Exactly solvable pieces for the spin-2 Heisenberg model on a six-coordinated trigonal net, J = (1/2, 1)

Spins 2 sit on an infinite six-coordinated trigonal net. Its 3D cell has three sites (A1 to A3), and A1(1,0,0) is A1 shifted by (1,0,0) cells. Each cell's nine bonds form two symmetry classes:
class 1, J₁ = 1/2: A1–A1(1,0,0), A2–A2(1,0,0), A3–A3(1,0,0) (making chains)
class 2, J₂ = 1: A1–A2, A1–A2(1,0,−1), A1–A3(1,−1,0), A1–A3(−1,0,−1), A2–A3, A2–A3(−1,−1,0) (making separate nets)
H = Σ J Sᵢ·Sⱼ counts each bond once, with ħ = 1. Bound the ground-state energy per site, e.

Decimal bounds are rounded outwards (lower ones down, upper ones up). Gaps and percentages come from the printed numbers.

Let cₖ be the mean of ⟨S·S⟩ over class k. The classes have 1 and 2 bonds per site, so e = (1/2)c₁ + 2c₂. An operator inequality on a small piece, averaged over its symmetry copies, constrains c₁ and c₂ in any state. Minimizing e under such constraints gives a lower bound. A piece's sites are numbered as listed, and a sum of spins shares its letter with its quantum number.

Single bonds allow −6 ≤ c₁, c₂ ≤ 4, so e ≥ −15, with the optimum c = (−6, −6).

Stars.
(a) On the four-arm star {A1, A2, A2(1,0,−1), A3(1,−1,0), A3(−1,0,−1)}, K = S₂+S₃+S₄+S₅ and T = S₁+K give S₁·K = (1/2)T(T+1) − (1/2)K(K+1) − 3, with minimum −18 at (K, T) = (8, 6) (next −16 at (7, 5), then −14 at (6, 4)). Its four bonds of class 2 give 4c₂ ≥ −18, which the last optimum's −24 violates.
(b) On the six-arm star {A1, A2, A1(1,0,0), A1(−1,0,0), A2(1,0,−1), A3(1,−1,0), A3(−1,0,−1)}, K = S₂+…+S₇ and T = S₁+K give S₁·K = (1/2)T(T+1) − (1/2)K(K+1) − 3, with minimum −26 at (K, T) = (12, 10) (next −24 at (11, 9), then −22 at (10, 8)). Its bonds 1–3, 1–4 (class 1) and 1–2, 1–5, 1–6, 1–7 (class 2) give 2c₁ + 4c₂ ≥ −26, which the last optimum's −36 violates.
By (a) and (b), e = (1/4)(4c₂) + (1/4)(2c₁ + 4c₂) ≥ −9/2 − 13/2 = −11, now at c = (−4, −9/2).

Complete multipartite pieces.
(c) On the square {A1, A2(1,0,0), A2, A1(1,0,0)} (opposite corners first), K = S₁+S₂, L = S₃+S₄ and T = K+L give K·L = (1/2)T(T+1) − (1/2)L(L+1) − (1/2)K(K+1), with minimum −20 at (K, L, T) = (4, 4, 0) (next −19 at (4, 4, 1)). Its bonds 1–4, 2–3 (class 1) and 1–3, 2–4 (class 2) give 2c₁ + 2c₂ ≥ −20, which the last optimum's −17 satisfies.
They gain nothing, as c = (−4, −9/2) still satisfies the one inequality kept for these pieces.

Trial states give upper bounds.
Point the spins in a plane, with A1 at 0°, A2 at 160°, A3 at 0°, and turn them by 120°, 280° and 80° per cell along the three axes. Then c₁ = 4cos 120° and c₂ = 4cos 160°, so e ≤ −8.5175.
Put the whole cell up, reversing with each step along the first axis. Then 3 of 3 and 4 of 6 bonds are antiparallel, so c = (−4, −4/3) and e ≤ −14/3 < −4.6666.
On each antiparallel bond, with i up and j down, now apply exp(−2iθ SˣᵢSʸⱼ), and write s = sin θ, u = cos θ. These gates commute, and a partner of spin S shortens a site's mean spin by u^(2S). Summing 2S over a site's partners gives m = 20 (A1, A3) and 16 (A2). With g = uᵐ⁻¹, a gated bond's ⟨S·S⟩ is multiplied by gᵢgⱼ + s(gᵢ + gⱼ), and any other's by u^(2S) for each partner that its ends don't share:
  c₁ = −(4/3)u³⁰ − (8/3)u³⁸ − (8/3)su¹⁵ − (16/3)su¹⁹
  c₂ = −(4/3)u³⁴ + (4/3)u³⁶ − (4/3)u³⁸ − (4/3)su¹⁵ − 4su¹⁹
At s = 0.08, c ≈ (−4.17605, −1.59058) and e ≤ −5.2691.

Each row keeps the pieces above it, except in the last column. Gaps run from the exact fractions above to the −8.5175 of the coplanar state, relative to its magnitude.
pieces added | inequalities kept for these pieces (the strongest for each left side) | e ≥ | gap | e ≥ from these and single bonds
single bonds | 4 | −15.0000 | 76% | −15.0000
stars | 6 | −11.0000 | 29% | −11.0000
complete multipartite pieces | 1 | −11.0000 | 29% | −14.0000
The last column also rests on:
  for complete multipartite pieces, e = (3/2)c₂ + (1/4)(2c₁ + 2c₂) ≥ −9 − 5 = −14
Of the inequalities kept in all rows together, four aren't printed above, as no bound in the table needs them.

So −11.0000 ≤ e ≤ −8.5175. The coplanar state, with c ≈ (−2, −3.75877), leaves slack 2.9649 in (a) and 6.9649 in (b). Multiplied by 1/4 and 1/4, that is 30% and 70% of the gap of 2.4825. With e ≤ −8.5175, the inequalities above force c₁ ≤ 0.965; −4.500 ≤ c₂ ≤ −2.758.

Varying J₁ alone also uses:
  2c₁ + 2c₂ ≥ −18, from equal weights on the four-arm star {A1, A2, A1(1,0,0), A1(−1,0,0), A2(1,0,−1)}
The bound is then a broken line:
J₁ | optimal c | e ≥
0 to 1 | (−4, −9/2) | −9 − 4J₁
1 to 2 | (−5, −4) | −8 − 5J₁